H₈⁷⁺ as a cube: a two-sided bound from Temple's inequality, with the next level bounded by Sturmians

An electron moves around these fixed nuclei, with positions (x, y, z) in bohr:
  1: charge 1 at (0.4, 0.4, 0.4)
  2: charge 1 at (−0.4, 0.4, 0.4)
  3: charge 1 at (−0.4, −0.4, 0.4)
  4: charge 1 at (0.4, −0.4, 0.4)
  5: charge 1 at (0.4, 0.4, −0.4)
  6: charge 1 at (−0.4, 0.4, −0.4)
  7: charge 1 at (−0.4, −0.4, −0.4)
  8: charge 1 at (0.4, −0.4, −0.4)
E is the ground-state energy. In atomic units, without the constant repulsion between the nuclei, H = −∇²/2 + V, where V is the sum over the nuclei of −(charge)/(distance from the nucleus). Write Δ for ∇².
A variational calculation with many Gaussians gives E ≈ −8.341 (computed). It guides the search, but the proof does not rely on it. The task is to bound E from both sides, without a basis set. Proved bounds are rounded outwards at each step, and the window comes from the printed bounds.

Let E₁ be the next level among states that are even in x, y and z, as the lowest one is. On these states (H − E)(H − E₁) ≥ 0, as no level lies between. For a trial state with mean ⟨H⟩ < E₁ and variance σ² = ⟨H²⟩ − ⟨H⟩², that gives
  ⟨H⟩ − σ²/(E₁ − ⟨H⟩) ≤ E ≤ ⟨H⟩ (Temple's inequality).
E₁ may be replaced by a proved lower bound that is still above ⟨H⟩, but not by a variational estimate, which is too high. So first bound E₁ from below.

Let T = (k² − ∇²)/2. By the Birman–Schwinger principle, H has as many levels below −k²/2 as −kT⁻¹V has eigenvalues above k. For one nucleus of charge Z, that operator's eigenvalues are Z/n, and its eigenfunctions are the Sturmians of shell n, which are hydrogen-like orbitals that all have the exponent k. Keep the shells n ≤ N on each nucleus, and raise its other eigenvalues to Z/(N + 1). In the inner product ⟨f|T|g⟩, that gives
  −kT⁻¹V ≤ C + F,
where the number C is the sum of Z/(N + 1) over the nuclei, and F is the sum of Z(1/n − 1/(N + 1)) times the projection on each shell that is kept. F has finite rank, so its eigenvalues are those of a small matrix of the Sturmians' overlaps. These are polynomials times exponentials, such as (1 + kR) exp(−kR) for two 1s Sturmians a distance R apart. If C plus F's second largest eigenvalue on these states is at most k, then E₁ ≥ −k²/2. Here are the smallest such k, rounded up, as shells are added:
  N | size of the matrix | C | k | F's two largest eigenvalues | −k²/2, rounded down
  1 | 1 | 4.000 | 4.01 | 0.857 and no other | −8.1
  2 | 5 | 2.667 | 3.02 | 2.196, 0.345 | −4.6
  3 | 14 | 2.000 | 2.8 | 3.021, 0.794 | −4.0
At k = 2.8, the condition was verified in interval arithmetic, which proves E₁ ≥ −4.

Terms that are alike share a coefficient, and are written as sums:
  Σ is over all the nuclei
  Σ_K is over the pairs (1, 2), (1, 4), (1, 5), (2, 3), (2, 6), (3, 4), (3, 7), (4, 8), (5, 6), (5, 8), (6, 7) and (7, 8), 0.80 apart
  Σ_L is over the pairs (1, 3), (1, 6), (1, 8), (2, 4), (2, 5), (2, 7), (3, 6), (3, 8), (4, 5), (4, 7), (5, 7) and (6, 8), 1.1 apart
  Σ_M is over the pairs (1, 7), (2, 8), (3, 5) and (4, 6), 1.4 apart
  Σ_T is over the triples (1, 2, 3), (1, 2, 6), (1, 4, 3), (1, 4, 8), (1, 5, 6), (1, 5, 8), (2, 1, 4), (2, 1, 5), (2, 3, 4), (2, 3, 7), (2, 6, 5), (2, 6, 7), (3, 2, 6), (3, 4, 8), (3, 7, 6), (3, 7, 8), (4, 1, 5), (4, 3, 7), (4, 8, 5), (4, 8, 7), (5, 6, 7), (5, 8, 7), (6, 5, 8) and (6, 7, 8)
  Σ_U is over the triples (1, 3, 6), (1, 3, 8), (1, 6, 8), (2, 4, 5), (2, 4, 7), (2, 5, 7), (3, 6, 8) and (4, 5, 7)
Inside a sum, a, b and d are the electron's distances from the first, second and third nucleus. So |∇a| = 1 and Δa = 2/a, and c = ∇a·∇b is the cosine of the angle between the directions to the two nuclei. Also r² = x² + y² + z².

Now take ψ = P, with P a combination of Slater-like functions, so that Hψ = VP − ΔP/2. The variance is the mean square of Hψ/ψ − ⟨H⟩, the deviation of the local energy. The tables of regions show where that is large, but do not steer the search. Each round scans a fixed list of functions, with exponents and constants sized from the variational calculation, skipping any that are nearly combinations of those in use. Of the candidates that do not raise ⟨H⟩ too far, it keeps the one that gives the least σ². The others shown are sampled afterwards, favouring a low σ² or ⟨H⟩ but leaving out near-ties with the one kept. These rounds are only computed, and the last state is then treated rigorously.

Using the computed E, draw an exponent at random near 0.9√(−2E), and round it. Start with equal orbitals on all the nuclei, P = Σ(exp(−3.8a)).
Then ⟨H⟩ ≈ −7.5 and σ² ≈ 42. Temple's correction is about 42/3.5 ≈ 12.

Round 1. The variance comes from these regions:
  region | probability | share of σ² | mean deviation there
  within 0.3 of a nucleus | 32% | 89% | 5
  in between | 67% | 11% | −2.2
  over 1 from every nucleus | 1% | under 0.5% | −1.5
Some of the candidates have these Laplacians:
  f = Σ_K(ab exp(−1.9a − 1.9b)), Δf = Σ_K((2a/b + 2b/a − 3.8a(2 + c) − 3.8b(2 + c) + 2c + 7.22ab(1 + c)) exp(−1.9a − 1.9b)).
  f = exp(−3.8√(1 + r²)), Δf = (14.44r²/(1 + r²) + 3.8r²/((1 + r²)√(1 + r²)) − 11.4/√(1 + r²)) exp(−3.8√(1 + r²)).
  f = exp(−6√(0.5 + r²)), Δf = (36r²/(0.5 + r²) + 6r²/((0.5 + r²)√(0.5 + r²)) − 18/√(0.5 + r²)) exp(−6√(0.5 + r²)).
  f = r² exp(−3.8√(0.5 + r²)), Δf = (6 + 14.44r⁴/(0.5 + r²) + 3.8r⁴/((0.5 + r²)√(0.5 + r²)) − 26.6r²/√(0.5 + r²)) exp(−3.8√(0.5 + r²)).
  f = Σ_L(exp(−1.9a − 3.8b) + exp(−3.8a − 1.9b)), Δf = Σ_L((−3.8/a − 7.6/b + 3.61(5 + 4c)) exp(−1.9a − 3.8b) + (−7.6/a − 3.8/b + 3.61(5 + 4c)) exp(−3.8a − 1.9b)).
  f = Σ_L(exp(−1.9a − 1.9b)), Δf = Σ_L((−3.8/a − 3.8/b + 7.22(1 + c)) exp(−1.9a − 1.9b)).
With the coefficients that minimize σ² for each of the 80 candidates, the results include:
  function | its coefficient | ⟨H⟩ | σ²
  Σ_K(ab exp(−1.9a − 1.9b)) | 3.0 | −7.928 | 1.93
  Σ_U((a + b + d) exp(−1.3a − 1.3b − 1.3d)) | 5.9 | −8.320 | 0.133
  exp(−3.8√(1 + r²)) | 200 | −8.330 | 0.265
  exp(−6√(0.5 + r²)) | 240 | −7.750 | 9.14
  r² exp(−3.8√(0.5 + r²)) | 150 | −7.104 | 5.43
  Σ_L(exp(−1.9a − 3.8b) + exp(−3.8a − 1.9b)) | −4.0 | −6.478 | 20.7
  Σ_L(exp(−1.9a − 1.9b)) | −62 | −8.318 | 0.197
Keep Σ_U((a + b + d) exp(−1.3a − 1.3b − 1.3d)). Rounded, P = Σ(exp(−3.8a)) + 6 Σ_U((a + b + d) exp(−1.3a − 1.3b − 1.3d)).
Then ⟨H⟩ ≈ −8.320 and σ² ≈ 0.13. Temple's correction is about 0.13/4.3 ≈ 0.030.

Round 2. The variance comes from these regions:
  region | probability | share of σ² | mean deviation there
  within 0.3 of a nucleus | 21% | 25% | −0.28
  in between | 77% | 69% | 0.06
  over 1 from every nucleus | 2% | 6% | 0.7
Some of the candidates have these Laplacians:
  f = Σ_M((a + b)² exp(−1.9a − 1.9b)), Δf = Σ_M((4(a + b)/a − 3.8(a + b)²/a + 4(a + b)/b − 3.8(a + b)²/b + 4(1 + c) − 15.2(1 + c)(a + b) + 7.22(1 + c)(a + b)²) exp(−1.9a − 1.9b)).
  f = Σ(a² exp(−3.8a)), Δf = Σ((6 − 22.8a + 14.44a²) exp(−3.8a)).
  f = Σ_L((a + b) exp(−1.9a − 1.9b)), Δf = Σ_L((2/a − 3.8(a + b)/a + 2/b − 3.8(a + b)/b − 7.6(1 + c) + 7.22(1 + c)(a + b)) exp(−1.9a − 1.9b)).
  f = Σ_M(ab exp(−1.9a − 1.9b)), Δf = Σ_M((2a/b + 2b/a − 3.8a(2 + c) − 3.8b(2 + c) + 2c + 7.22ab(1 + c)) exp(−1.9a − 1.9b)).
  f = Σ_L(ab exp(−5a − 5b)), Δf = Σ_L((2a/b + 2b/a − 10a(2 + c) − 10b(2 + c) + 2c + 50ab(1 + c)) exp(−5a − 5b)).
With the coefficients that minimize σ² for each of the 78 candidates, the results include:
  function | its coefficient | ⟨H⟩ | σ²
  Σ_L(exp(−3.8b)/(0.5 + a) + exp(−3.8a)/(0.5 + b)) | −0.95 | −8.3357 | 0.0542
  Σ_M((a + b)² exp(−1.9a − 1.9b)) | −3.0 | −8.3401 | 0.0219
  Σ_L(exp(−1.9a − 1.9b)) | 9.4 | −8.3399 | 0.0202
  Σ(a² exp(−3.8a)) | −3.3 | −8.3381 | 0.0374
  Σ_L((a + b) exp(−1.9a − 1.9b)) | −4.6 | −8.3397 | 0.0375
  Σ_M(ab exp(−1.9a − 1.9b)) | −24 | −8.3399 | 0.0168
  Σ_L(ab exp(−5a − 5b)) | 120 | −8.3358 | 0.0598
Keep Σ_M(ab exp(−1.9a − 1.9b)). Rounded, P = Σ(exp(−3.8a)) + 16 Σ_U((a + b + d) exp(−1.3a − 1.3b − 1.3d)) − 23.7 Σ_M(ab exp(−1.9a − 1.9b)).
Then ⟨H⟩ ≈ −8.3398 and σ² ≈ 0.017. Temple's correction is about 0.017/4.3 ≈ 0.0040.

Round 3. The variance comes from these regions:
  region | probability | share of σ² | mean deviation there
  within 0.3 of a nucleus | 22% | 22% | −0.07
  in between | 77% | 62% | 0.03
  over 1 from every nucleus | 1% | 16% | −0.5
Some of the candidates have these Laplacians:
  f = Σ_M(exp(−1.9a − 1.9b)), Δf = Σ_M((−3.8/a − 3.8/b + 7.22(1 + c)) exp(−1.9a − 1.9b)).
  f = Σ_K(exp(−1.9a − 1.9b)/(a + b)), Δf = Σ_K((−3.8/(a(a + b)) − 3.8/(b(a + b)) + 7.22(1 + c)/(a + b) − 2/(a(a + b)²) − 2/(b(a + b)²) + 7.6(1 + c)/(a + b)² + 4(1 + c)/(a + b)³) exp(−1.9a − 1.9b)).
  f = Σ_M(exp(−0.76a − 3.04b) + exp(−3.04a − 0.76b)), Δf = Σ_M((−1.52/a − 6.08/b + 0.5776(17 + 8c)) exp(−0.76a − 3.04b) + (−6.08/a − 1.52/b + 0.5776(17 + 8c)) exp(−3.04a − 0.76b)).
With the coefficients that minimize σ² for each of the 63 candidates, the results include:
  function | its coefficient | ⟨H⟩ | σ²
  Σ_M(exp(−1.9a − 1.9b)) | 5.2 | −8.34049 | 0.0122
  Σ_K(exp(−1.9a − 1.9b)/(a + b)) | 0.35 | −8.34001 | 0.0159
  Σ_T(abd exp(−1.3a − 1.3b − 1.3d)) | 1.4 | −8.34055 | 0.0119
  exp(−3.8√(1 + r²)) | 30 | −8.34005 | 0.0162
  Σ_M(exp(−0.76a − 3.04b) + exp(−3.04a − 0.76b)) | −20 | −8.34077 | 0.00766
Keep Σ_M(exp(−0.76a − 3.04b) + exp(−3.04a − 0.76b)). Rounded, P = Σ(exp(−3.8a)) − 35 Σ_U((a + b + d) exp(−1.3a − 1.3b − 1.3d)) + 38 Σ_M(ab exp(−1.9a − 1.9b)) − 20 Σ_M(exp(−0.76a − 3.04b) + exp(−3.04a − 0.76b)).
Then ⟨H⟩ ≈ −8.3408 and σ² ≈ 0.0078. Temple's correction is about 0.0078/4.3 ≈ 0.0018.
One more round finds a smaller σ², but it is below the search's preset floor on σ², so that state is not kept, and the search stops.

For the last state kept, integration with interval arithmetic on boxes, with separate bounds at the nuclei and far away, gives −8.34095 ≤ ⟨H⟩ ≤ −8.34065 and σ² ≤ 0.00781. Temple's correction is at most 0.00781/4.34 ≤ 0.00180, which proves −8.34275 ≤ E ≤ −8.34065, a window of 0.0021.